Hydrogen in a hard sphere with a trigonal field

In atomic units and without spin, H = ½p² − 1/r + 0.8(x³ − 3xy²) in the continuum ball r < 2, with ψ = 0 at its wall. Enclose E, the lowest level with L_z ≡ 1 mod 3 and even parity in z. Levels are counted within that sector.

Bounds are rounded outwards (lower ones and floors down, upper ones up). Gaps come from the printed numbers.

Split off U = 0.8(x³ − 3xy²), which is at least −6.4 in the ball. The rest separates, and local energies bound its first levels:
level | orbital (m) | at least | with U = −6.4
1 | 2p (1) | 1.576 | −4.824
2 | 3d (−2) | 3.327 | −3.073
3 | 4f (1) | 5.342 | −1.058
4 | 3p (1) | 6.269 | −0.131
5 | 5g (−2) | 7.646 | 1.246
6 | 5g (4) | 7.646 | 1.246
7 | 4d (−2) | 9.314 | 2.914
8 | 6h (−5) | 10.245 | 3.845
9 | 6h (1) | 10.245 | 3.845
10 | 5f (1) | 12.631 | 6.231

Try f = r(2 − r)Y(1, 1), where Y(ℓ, m) are normalized spherical harmonics with Condon–Shortley signs.
  (x³ − 3xy²)Y(1, 1) = r³[−(6√5/35)Y(2, −2) − (4√105/105)Y(4, 4) + (2√15/105)Y(4, −2)], and ⟨r³⟩ = 7/3.
With ⟨½p²⟩ = 21/8 and ⟨1/r⟩ = 7/8, E ≤ 2.625 − 0.875 ≤ 1.750, and the variance is 3.715. Temple's bound E ≥ ⟨H⟩ − variance/(ρ − ⟨H⟩) needs a floor ρ under level 2 but above ⟨H⟩, and −3.073 is too low.

To raise it, replace U by sU − 6.4(1 − s), so that every level rises with s. A floor ρ for one level then stays valid at larger s. There, each negative root of (H − ρ)v = μ(H − ρ)²v in a basis gives a floor ρ + 1/μ for one of the levels below (Lehmann). With 225 polynomials, and each s chosen beforehand from their Ritz values:
s | floor used | new floors, from level 1 | seconds, given the matrices
0.35 | 6.231 for level 10 | −2.624, −0.838, 1.155, 2.059, 3.470, 3.526, 5.093, 6.059, 6.145 | 0.02
0.45 | 6.059 for level 8 | −2.011, −0.201, 1.777, 2.669, 4.099, 4.190, 5.697 | 0.02
0.65 | 5.697 for level 7 | −0.803, 1.069, 3.007, 3.875, 5.350, 5.527 | 0.02
0.85 | 5.350 for level 5 | 0.379, 2.336, 4.219, 5.068 | 0.02
0.95 | 5.068 for level 4 | 0.960, 2.967, 4.818 | 0.02
1 | 4.818 for level 3 | 1.248, 3.282 | 0.02
With ρ = 3.282 as the floor for level 2, the single function f gives about 1.7500 − 3.715/1.532, so E ≥ −0.7. Four orthogonal functions, each normalized, do better:
function | row of H | row of H² | coefficient
r(2 − r)Y(1, 1) | 1.750, 0.968, −0.806, −0.874 | 6.778, 16.432, −5.820, −10.794 | 20
r(2 − r)(r − 5/4)Y(1, 1) | 0.968, 7.050, −0.624, −0.870 | 16.432, 86.324, −10.245, −19.666 | −4
r²(2 − r)Y(2, −2) | −0.806, −0.624, 3.750, 0 | −5.820, −10.245, 25.269, 1.710 | 1
r⁴(2 − r)Y(4, 4) | −0.874, −0.870, 0, 9.100 | −10.794, −19.666, 1.710, 142.209 | 1
That mixture has ⟨H⟩ ≈ 615.522/418 ≈ 1.473, ⟨H²⟩ ≈ 1208.89/418 ≈ 2.892 and variance 0.722, so 1.07 ≤ E ≤ 1.48.

Lehmann's lower bound is Temple's for the best mixture. Here it and Ritz's upper bound use polynomials in r, x, y and z that vanish at the wall, and Δ ≈ 2.03 is the distance to level 2.
degree | functions | Lehmann from 3.282 | Ritz | gap/Δ | seconds, given the matrices
2 | 1 | −0.7 | 1.8 | 1.2 | 0.004
3 | 3 | 1.01 | 1.38 | 0.18 | 0.004
4 | 6 | 1.03 | 1.36 | 0.16 | 0.004
5 | 11 | 1.12 | 1.28 | 0.079 | 0.004
6 | 18 | 1.238 | 1.253 | 0.0074 | 0.004
8 | 39 | 1.2423 | 1.2489 | 0.0033 | 0.005
10 | 72 | 1.24812 | 1.24828 | 7.9e-5 | 0.007
12 | 120 | 1.248255 | 1.248268 | 6.4e-6 | 0.01
15 | 225 | 1.248267184 | 1.248267257 | 3.6e-8 | 0.03
The first floor, −3.073, is below E itself.

The best function has ⟨x³ − 3xy²⟩ ≈ −0.823 (f has 0), and its largest weights are 0.8741 on Y(1, 1), 0.1077 on Y(2, −2), 0.0134 on Y(4, 4), 0.0022 on Y(3, 1) and 0.0015 on Y(5, −5) (uncertified).

Scaling the applied field:
factor | steps in s | level 2's floor before | after | lower | upper
0.1 | 1 | 2.687 | 3.327 | 1.57275 | 1.57276
0.3 | 1 | 1.407 | 3.323 | 1.54665 | 1.54666
0.7 | 4 | −1.153 | 3.306 | 1.41582 | 1.41583
1 | 6 | −3.073 | 3.282 | 1.24826 | 1.24827
1.3 | 7 | −4.993 | 3.246 | 1.02046 | 1.02047